Barta's bound for the Heisenberg model on a pair of 6-rings joined through a linking site

For 13 spins 1/2, H = Σ Sᵢ·Sⱼ over 14 bonds: 1–2, 1–6, 1–13, 2–3, 3–4, 4–5, 5–6, 7–8, 7–12, 7–13, 8–9, 9–10, 10–11, 11–12. Bound the lowest energy E with total Sᶻ = 1/2, and the step from E to the lowest energy with Sᶻ = 3/2.

Bounds are rounded outwards (lower ones down, upper ones up) unless marked “about”. Errors and the step's range come from the printed bounds.

Rotating the sublattice {1,3,5,7,9,11} by π about z (Marshall) makes every exchange element −1/2, so E ≥ min Hψ/ψ for any ψ > 0 on the 1716 configurations with 6 spins down. By Lieb–Mattis the ground state has spin (7 − 6)/2 = 1/2, so E is its energy. If a counts antiparallel bonds, ψ = 1 has Hψ/ψ = 3.5 − a. As a is at most 14 and averages 14×2×6×7/(13×12) = 98/13, −10.5 ≤ E ≤ −4.038.

Take ψ = tᵃ with t = 1.4. Exchanging an antiparallel bond's spins adds −½t^(the change in a) to the diagonal energy. The worst configuration at each a:
a | configurations | down spins of the worst | Hψ/ψ
14 | 1 | {1,3,5,7,9,11} | −3.5 − ½(8t⁻² + 6t⁻³) ≥ −6.635
13 | 2 | {2,4,6,7,9,11} | −3 − ½(3t⁻¹ + 8t⁻² + 2t⁻³) ≥ −6.477
12 | 25 | {1,3,5,7,8,11} | −2.5 − ½(t² + 1 + 2t⁻¹ + 5t⁻² + 3t⁻³) ≥ −6.517
11 | 42 | {1,3,5,9,11,13} | −2 − ½(t³ + 2 + 2t⁻¹ + 6t⁻²) ≥ −6.617
10 | 176 | {1,2,5,7,8,11} | −1.5 − ½(2t² + 2 + 4t⁻¹ + 2t⁻²) ≥ −6.399
9 | 294 | {3,5,7,8,10,13} | −1 − ½(2t³ + 4 + 3t⁻²) ≥ −6.510
8 | 316 | {2,3,5,8,9,11} | −0.5 − ½(2t³ + 4 + 2t⁻²) ≥ −5.755
7 | 384 | {1,2,6,8,9,11} | −½(2t³ + 2t² + 2 + t⁻²) ≥ −5.960
6 | 217 | {1,2,6,7,8,12} | 0.5 − ½(4t² + 2t) ≥ −4.820
5 | 190 | {1,2,3,6,8,9} | 1 − ½(2t³ + 3t²) ≥ −4.684
4 | 57 | {2,3,4,5,8,9} | 1.5 − ½(2t³ + 2t²) ≥ −3.204
3 | 10 | {1…5,13} | 2 − ½(t³ + t + 1) ≥ −0.572
1 | 2 | {1…6} | 3 − ½(t³) ≥ 1.628
So E ≥ −6.635. Raising t worsens the row a = 11, and lowering it a = 14. Numerically, those values of a hold 19% and 11% of the true state's weight.

For comparison, H is the sum of the stars of 2 and 3 bonds around {1,3,5,7,9,11}, with the minima −(2 + 2)/4 and −(3 + 2)/4, so E ≥ −4×1 − 2×1.25 = −6.5.

The eigenvector certifies −6.02063 ≤ E ≤ −6.02062. Barta's and Rayleigh's bounds, each optimized, with parameters counted after symmetry and errors relative to that upper end:
  tᵃ (1 parameter): −6.618 (9.9%) and −5.734 (4.8%)
  a factor per bond and site (8 parameters): −6.335 (5.2%) and −5.782 (4.0%)
  + pairs at distance 2 (14 parameters): −6.221 (3.3%) and −5.892 (2.1%)
  + all pairs (22 parameters, 0.1 s): −6.149 (2.1%) and −6.010 (0.18%)
Rayleigh's best t is about 1.644, and at its unrounded value Barta's bound is about −8.3.

With 5 spins down, such functions give [−5.479, −5.28]. So by them alone the step lies between −5.479 + 6.01 = 0.531 and −5.28 + 6.149 = 0.869. That sector's eigenvector certifies [−5.29605, −5.29604], and the two eigenvectors narrow the difference to [0.72457, 0.72459].